Saturation field of competing exchange on the stacked triangular lattice, J = (0.5, −1)

Spins 1/2 sit on the infinite stacked triangular lattice (identical layers directly above each other). Its 3D cell has one site (A), and A(1,0,0) is A shifted by (1,0,0) cells. Each cell's four bonds form two symmetry classes:
class 1, J₁ = 0.5: A–A(1,0,0), A–A(0,1,0), A–A(1,−1,0) (in a layer, making sheets)
class 2, J₂ = −1: A–A(0,0,1) (between layers, making chains)
H = Σ J Sᵢ·Sⱼ − h Σ Sᶻᵢ counts each bond once, with ħ = 1. Bound h*, the least h at which the fully polarized state is a ground state.

Bounds are rounded outwards (lower ones down, upper ones up), and a tiny safety margin can shift even round values. Gaps come from the printed bounds.

Let p₁, p₂ average the singlet projector Π = 1/4 − S·S by class, and n average ν = 1/2 − Sᶻ. A cell's energy exceeds the polarized state's by −1.5 p₁ + p₂ + hn. Since 0 ≤ Πᵢⱼ ≤ νᵢ + νⱼ, and the antiferromagnetic couplings sum to 3 at A, h* ≤ 3.

Give a magnon, or one flipped spin, the amplitudes u = 1 on A, changing sign with each step along the second axis. A bond's Π is then (Δu)²/2, and by class Σ(Δu)² is 2 × 2² = 8 and 0. So h* ≥ (0.5 × 8)/(2 × 1) = 2.

This optimized state lies below the polarized one for h under its entry, by interval arithmetic.
state | h* ≥
one magnon, with Bloch phases (120°, −120°, 0°) per cell | 2.250
A search for compact bound states of two, three or four magnons found none that beats one magnon.

Spread the coefficients of −1.5 p₁ + p₂ + hn over a cluster to make an operator W, perhaps with added terms whose weights cancel over equivalent places. If W ≥ 0, then summing its symmetry copies shows that no state lies below the polarized one, so h* ≤ h. Here is one of 6 clusters tried with tuned weights, the best trade-off of bound and simplicity in its size range:
I, a class-2 bond with three of its 14 neighbours: A, A(0,0,1), A(−1,0,0), A(0,−1,0), A(−1,1,0)
The table has the best h at which a search by Newton's method certified each, to 0.001, with the number of free weights in brackets.
cluster | sites | equal weights | tuned weights | added pair terms | added three-site terms | gap relative to 2.250 | seconds
I | 5 | 3.001 | 2.251 (5) | 2.251 (11) | 2.251 (21) | 0.044% | 0.4

At h = 2.26, number the sites of I from 1 to 5 and share out these weights evenly:
Π, class 1, total −1.5: −0.5 over 1–3; −0.5 over 1–4, 1–5; −0.5 over 3–4, 3–5
Π, class 2, total 1: 1 over 1–2
ν, total 2.26: 0.752 over 1; 0.002 over 2; 0.752 over 3; 0.754 over 4, 5
With 1 to 5 flipped spins, W's lowest levels are 0.0020, 0.091, 0.37, 0.87, 2.3. Interval Cholesky factorization proves W ≥ 0.0019 outside the polarized state, where it vanishes, so h* ≤ 2.26. The table's 2.251 comes from a separate certificate at that h, with the weights tuned to seven decimals.

The best upper bound is the table's entry for I with tuned weights, whose certificate isn't printed. So 2.250 ≤ h* ≤ 2.251. The two sides are only 0.001 apart.